Interstitial ordering on the stacked triangular lattice, with V₁, V₂, V₃, V₃′ and V₅

The infinite stacked triangular lattice consists of the integer points (x, y, z), with metric R² = x² + xy + y² + 2z². Each site has an occupation n = 0 or 1, and H = Σ V nᵢnⱼ, counting each pair once, with couplings labelled by symmetry class. The particles model guest atoms in the galleries of a layered host, ignoring any lower symmetry of the host.

class | R² | example | pairs per site
1 | 1 | (0,0,0) to (1,0,0) | 3
2 | 2 | (0,0,0) to (0,0,1) | 1
3 | 3 | (0,0,0) to (1,0,1), Δz = ±1 | 6
3′ | 3 | (0,0,0) to (1,1,0), Δz = 0 | 3
5 | 5 | (0,0,0) to (1,1,1) | 6

Bound the least energy per site E₀ at each filling θ from 0 to 1/3, for (V₁, V₂, V₃, V₃′, V₅) = (6, 3, 1, 1, 1) and (10, 1, 1, 2, 3).

With spatial averages θ = ⟨n⟩ and P = ⟨nᵢnⱼ⟩, the energy per site is E = 3V₁P₁ + V₂P₂ + 6V₃P₃ + 3V₃′P₃′ + 6V₅P₅. An inequality that holds in every state of a small cluster can be averaged over all the cluster's symmetry images. That makes it a linear constraint on these moments in any configuration, periodic or not. Below, a, b, c, … are the values on a cluster's sites, in order, and brackets give the classes of their pairs. Coexisting domains of two structures attain the chord between their points (θ, E). Kanamori's method proves a chord to be E₀ by writing E minus the chord as a sum of nonnegative terms.

For (6, 3, 1, 1, 1), E = 18P₁ + 3P₂ + 6P₃ + 3P₃′ + 6P₅. A search of periodic cells suggests these structures, with moments (θ, P₁, P₂, P₃, P₃′, P₅):
I: the empty lattice; (0, 0, 0, 0, 0, 0); E = 0
II: particles only at (0,0,0), with periods (2,0,0), (0,2,0), (0,0,2) (8-site cell); (1/8, 0, 0, 0, 0, 0); E = 0
III: particles only where 2x + y + 2z ≡ 0 mod 4 (4-site cell); (1/4, 0, 0, 1/12, 1/12, 0); E = 3/4
IV: particles only where x − y − z ≡ 0 mod 3 (3-site cell); (1/3, 0, 0, 1/6, 1/3, 0); E = 2

Chord I–II is exact, as E = 18P₁ + 3P₂ + 6P₃ + 3P₃′ + 6P₅ ≥ 0.
On the 8-site cluster a (1,−1,0), b (−1,0,0), c (0,0,0), d (0,1,0), e (1,−1,1), f (−1,0,1), g (0,0,1), k (0,1,1) [ac, bc, cd, eg, fg, gk in class 1; ae, bf, cg, dk in 2; ag, bg, ce, cf, ck, dg in 3; ab, ad, bd, ef, ek, fk in 3′; af, ak, be, bk, de, df in 5], the integer N = a+b+c+d+e+f+g+k has ⟨N⟩ = 8θ and ⟨N²⟩ = 8θ + 12P₁ + 8P₂ + 12P₃ + 12P₃′ + 12P₅, so (N−1)(N−2) ≥ 0 gives L₁ = 1 − 8θ + 6P₁ + 4P₂ + 6P₃ + 6P₃′ + 6P₅ ≥ 0.
On the 8-site cluster a (0,0,0), b (1,0,0), c (0,1,0), d (1,1,0), e (0,0,1), f (1,0,1), g (0,1,1), k (1,1,1) [ab, ac, bc, bd, cd, ef, eg, fg, fk, gk in 1; ae, bf, cg, dk in 2; af, ag, be, bg, bk, ce, cf, ck, df, dg in 3; ad, ek in 3′; ak, de in 5], N = a+b+c+d+e+f+g+k has ⟨N⟩ = 8θ and ⟨N²⟩ = 8θ + 20P₁ + 8P₂ + 20P₃ + 4P₃′ + 4P₅, so (N−1)(N−2) ≥ 0 gives L₂ = 1 − 8θ + 10P₁ + 4P₂ + 10P₃ + 2P₃′ + 2P₅ ≥ 0.
Chord II–III is exact, as E − (6θ − 3/4) = (3/8)L₁ + (3/8)L₂ + 12P₁ + 3P₅ ≥ 0.
On a (0,0,0), b (1,0,0), c (0,1,0), d (1,1,0), e (0,0,1) [ab, ac, bc, bd, cd in 1; ae in 2; be, ce in 3; ad in 3′; de in 5], N = a+b+c+d+e has ⟨N⟩ = 5θ and ⟨N²⟩ = 5θ + 10P₁ + 2P₂ + 4P₃ + 2P₃′ + 2P₅, so (N−1)(N−2) ≥ 0 gives L₃ = 1 − 5θ + 5P₁ + P₂ + 2P₃ + P₃′ + P₅ ≥ 0.
Chord III–IV is exact, as E − (15θ − 3) = 3L₃ + 3P₁ + 3P₅ ≥ 0.

So at chemical potential μ the ground state has θ = 1/8 for 0 < μ < 6 and θ = 1/4 for 6 < μ < 15. A linear program at fixed θ also bounds E₀, starting from the range that the one-site moment leaves each term alone (Fréchet's inequalities). The table gives its bound at the θ of II, III and IV as larger clusters are admitted, and the worst gap there, relative to the 2 by which IV beats a random arrangement with the same θ, which has E = 4.

θ | 1/8 | 1/4 | 1/3 | gap
each term alone (Fréchet) | 0 | 0 | 0 | 100%
plus L on ≤ 5 sites | 0 | 3/4 | 2 | 0
plus L on ≤ 8 sites | 0 | 3/4 | 2 | 0

For (10, 1, 1, 2, 3), E = 30P₁ + P₂ + 6P₃ + 6P₃′ + 18P₅. The candidates are:
I: θ = 0, E = 0
II: θ = 1/8, E = 0
V: particles only at (0,0,0), with periods (0,0,1), (2,0,0), (0,2,0) (4-site cell); (1/4, 0, 1/4, 0, 0, 0); E = 1/4
VI: particles only where x − y + 4z ≡ 0, 2, 5 mod 8 (8-site cell); (3/8, 1/24, 0, 5/24, 7/24, 0); E = 17/4

Chord I–II is exact, as E = 30P₁ + P₂ + 6P₃ + 6P₃′ + 18P₅ ≥ 0.
Chord II–V is exact, as E − (2θ − 1/4) = (1/4)L₁ + (57/2)P₁ + (9/2)P₃ + (9/2)P₃′ + (33/2)P₅ ≥ 0.
On the rhombus a (0,0,0), b (1,0,0), c (0,1,0), d (1,1,0) [ab, ac, bc, bd, cd in 1; ad in 3′], N = a+b+c+d has ⟨N⟩ = 4θ and ⟨N²⟩ = 4θ + 10P₁ + 2P₃′, so (N−1)(N−2) ≥ 0 gives L₄ = 1 − 4θ + 5P₁ + P₃′ ≥ 0.
On a (0,−1,0), b (1,−1,0), c (2,−1,0), d (−1,0,0), e (0,0,0), f (1,0,0), g (2,0,0), k (−1,1,0), l (0,1,0), m (1,1,0), o (−1,2,0), p (0,2,0), r (0,0,1), s (1,0,1), t (0,1,1), add these lines, whose means follow the arrows:
  −2(a + c + d + g + o + p) − 4(b + e + f + k + l + m + r + s + t) → −48θ
  2(ae + be + bf + cf + de + ek + fg + fm + kl + lm + lo + lp + rs + rt + st) + ab + ad + bc + cg + dk + ef + el + fl + gm + ko + mp + op → 42P₁
  br + bs + es + et + fr + ft + kr + kt + lr + ls + ms + mt → 12P₃
  ak + bd + bg + cm + kp + mo → 6P₃′
  2(bt + ks + mr) + as + cr + dt + gt + or + ps → 12P₅
Over 2¹⁵ states the least sum is −12, so L₅ = 2 − 8θ + 7P₁ + 2P₃ + P₃′ + 2P₅ ≥ 0.
On a (1,−1,0), b (0,0,0), c (1,0,0), d (2,0,0), e (−1,1,0), f (0,1,0), g (1,1,0), k (0,2,0), l (1,−1,1), m (0,0,1), o (1,0,1), p (2,0,1), r (−1,1,1), s (0,1,1), t (1,1,1), u (0,2,1), add:
  −2(b + g + m + t) − 4(a + d + e + k + l + p + r + u) − 10(c + f + o + s) → −80θ
  6(cf + os) + 3(ac + cd + ef + fk + lo + op + rs + su) + 2(ab + bc + be + bf + cg + dg + fg + gk + lm + mo + mr + ms + ot + pt + st + tu) → 68P₁
  2(co + fs) + al + dp + er + ku → 8P₂
  4(cs + fo) + ao + cl + cp + do + es + fr + fu + ks → 16P₃
  2(af + ce + ck + df + ls + or + ou + ps) + ad + ek + lp + ru → 20P₃′
  2(ap + as + cr + cu + dl + ds + eo + eu + fl + fp + ko + kr) → 24P₅
Over 2¹⁶ states the least sum is −18, so L₆ = 9 − 40θ + 34P₁ + 4P₂ + 8P₃ + 10P₃′ + 12P₅ ≥ 0.
Chord V–VI is exact, as E − (32θ − 31/4) = (3/2)L₄ + 2L₅ + (1/4)L₆ + 11P₅ ≥ 0.
So θ = 1/8 for 0 < μ < 2 and θ = 1/4 for 2 < μ < 32.

The searches whose results were kept took 0.9 s, with candidate clusters and inequalities already listed.